Second-order bounds on the C2–C4 π bond order in pyrazinamide

Pyrazinamide, C₅H₅N₃O, has the SMILES NC(=O)c1cnccn1, whose order numbers its heavy atoms. It is held planar, with these (y, z) in Å: N1 (−0.89, 2.41), C2 (0.32, 1.79), O3 (1.40, 2.37), C4 (0.24, 0.28), C5 (1.41, −0.47), N6 (1.39, −1.81), C7 (0.19, −2.38), C8 (−0.99, −1.63), N9 (−0.97, −0.29), H on N1 (−1.74, 1.86), H on N1 (−0.92, 3.42). The other hydrogens lie on the outer bisectors, with C–H = 1.09 Å. Ĥ is the Coulomb Hamiltonian of 8 of its 10 valence π electrons (56 electrons in all are frozen) in 8 orbitals: π₂² π₃² π₄² π₅² of Hartree–Fock (RHF) in 6-31G, and the 4 virtual π combinations closest to the STO-3G space. Its rounded integrals define a finite-basis problem, not the continuum one. Energies are in Eh, with totals counted from E(RHF) = −430.272 Eh. The Fock levels are π₂ −0.567, π₃ −0.455, π₄ −0.413 (63% on N1), π₅ −0.383 (25% on C8), π₆ 0.125 (26% on N9), π₇ 0.160 (37% on C5), π₈ 0.282 (40% on C2) and π₉ 0.411 (22% on C4). Percentages are uncertified weights of orbitals on atoms and, below, of vectors in excitations i → a of the RHF determinant (only the largest are listed).

ψ is the lowest of 1764 ¹A′ states (in Cs), and A is the C2–C4 π bond order, ½(u†v + v†u) summed over spin, for their atomic p_x orbitals u and v. Operators are projected on these states. Atomic orbitals are the valence STO-3G functions, projected on all valence π orbitals, inactive ones included, and Löwdin-orthogonalized. Enclose ⟨A⟩ in ψ with a width quadratic in the error of the trial states φ: configuration interaction truncated by excitation rank. A sharp floor under the second level may be used. Bounds are rounded outwards. Widths are taken from the printed bounds; other table entries, intermediate steps and diagnostics use unrounded values.

As exceptions, shares of the width and ratios quoted in the text come from the printed numbers. The bound s on the sine of φ's angle to ψ is rounded up.

The one-electron matrix of A has the rounded eigenvalues −0.5, 0 (×6), 0.325, and the frozen electrons add 0.349. Filling the unrounded ones from either end with 4 pairs gives A₋ = −0.66 ≤ A ≤ A₊ = 1. The second ¹A′ level (48% π₅ → π₆), rounded down, is β = 0.179. A verified Cholesky factorization of Ĥ − β plus a rank-one term proves that only ψ lies below it (this step needs the whole matrix, and is not timed below). Let E and a be the means in φ, r = (Ĥ − E)φ, σ = ‖r‖ and f = (A − a)φ. By Temple and Eckart, the sine of φ's angle to ψ is at most s = σ/√(σ² + (β − E)²).

For x ⊥ φ, subtracting [Ĥ, |x⟩⟨φ| − |φ⟩⟨x|] from A leaves ⟨A⟩ unchanged since ψ is an eigenstate (the hypervirial theorem). In φ, the mean becomes a′ = a − 2⟨r, x⟩ and the spread ρ = ‖f − Kx‖, where K is Ĥ − E projected off φ. Splitting ψ along and across φ then puts ⟨A⟩ between a′ ∓ 2sρ + s²(A∓ − a′ ∓ 2σ‖x‖), and solving Kx ≈ f removes the term linear in s.

CISDTQ5 has E = −0.0741 and σ = 0.01115, so s = 0.01115/√(0.01115² + 0.2531²) ≈ 0.0441. It has a = 0.21621, ‖f‖ = 0.4037 and ⟨r, f⟩ = −4.01×10⁻⁶. On f, K has mean 0.54935 and root mean square 0.57500, so the best multiple is x = (0.54935/0.57500²) f = 1.66 f, with ρ = 0.4037×√(1 − (0.54935/0.57500)²) ≈ 0.119. With x minimizing ρ among m vectors f, Kf, …:
m | ms | ρ | ‖x‖ | a′ | 2sρ | lower | upper
0 | – | 0.404 | 0 | 0.21621 | 0.0355 | 0.178 | 0.254
1 | 8 | 0.119 | 0.671 | 0.21622 | 0.0105 | 0.204 | 0.229
2 | 14 | 0.0523 | 0.766 | 0.21618 | 0.00460 | 0.209 | 0.223
4 | 21 | 0.0172 | 0.804 | 0.21619 | 0.00151 | 0.2129 | 0.2193
8 | 30 | 0.00216 | 0.814 | 0.21619 | 0.000190 | 0.2142 | 0.2180
16 | 44 | 6.69×10⁻⁵ | 0.814 | 0.21619 | 5.89×10⁻⁶ | 0.2144 | 0.2178

At m = 8 the bounds are 0.21619 − 0.000190 − 0.00194×(0.876 + 0.018) and 0.21619 + 0.000190 + 0.00194×(0.784 + 0.018). The two terms in ρ are then 10% of the width, against 93% at m = 0. The last x is 29% π₅ → π₈, 11% π₂ → π₆ and 9.8% π₂ → π₉, and its largest contributions to a′ − a are −8.0×10⁻⁶ (π₃² π₄² π₅² → π₆² π₇² π₈²), 7.1×10⁻⁶ (π₂² π₃² π₅² → π₆² π₇² π₈²) and −3.2×10⁻⁶ (π₃² π₄² π₅² → π₆² π₇² π₈ π₉).

Diagonalization gives 0.216191, from which these errors are counted. Each row uses the first m within 15% of its best width (before clipping to A's range), and the last column divides its width by 0.00754, the distance from RHF's 0.22373 to the uncertified true 0.21619 (A₋ or A₊ marks a bound no better than that):
φ | dimension | σ | s | error of a | of the last a′ | width at m = 0 | m used | lower | upper | relative width
RHF | 1 | 0.250 | 0.814 | 0.0075 | −0.0078 | 1.7 | 2 | A₋ | A₊ | 220
CISD | 153 | 0.0857 | 0.327 | 0.00077 | −0.00027 | 0.71 | 4 | 0.09 | 0.33 | 32
CISDT | 569 | 0.0764 | 0.293 | 0.00049 | −0.00013 | 0.63 | 4 | 0.11 | 0.31 | 27
CISDTQ | 1195 | 0.0149 | 0.0588 | 3.0×10⁻⁵ | −9.5×10⁻⁷ | 0.11 | 8 | 0.2128 | 0.2193 | 0.86
CISDTQ5 | 1611 | 0.0111 | 0.0441 | 1.7×10⁻⁵ | 6.9×10⁻⁷ | 0.076 | 8 | 0.2142 | 0.2180 | 0.50
CISDTQ56 | 1747 | 0.000725 | 0.00287 | −1.6×10⁻⁷ | <10⁻⁸ | 0.0048 | 16 | 0.216183 | 0.216199 | 0.0021

From CISD to CISDTQ56, s falls 110-fold, the plain width 150-fold and the corrected one 15000-fold. The RHF value, 0.2237308, is first excluded by CISDTQ, and CISDTQ56 proves that correlation in this space lowers ⟨A⟩ by 0.007531 to 0.007548. Of the uncertified shift, −0.00754, changes of occupation (chiefly π₃ −0.073, π₅ −0.069, π₆ +0.073, π₇ +0.067 and π₈ +0.037) supply 0.00754. The other −0.01508 is off-diagonal, A_pq times the density matrix, with its largest terms from π₂–π₈ (2×0.0779×(−0.0269) ≈ −0.0042), π₅–π₈ (2×0.155×(−0.0132) ≈ −0.0041) and π₂–π₆ (2×0.0883×0.0190 ≈ 0.0034).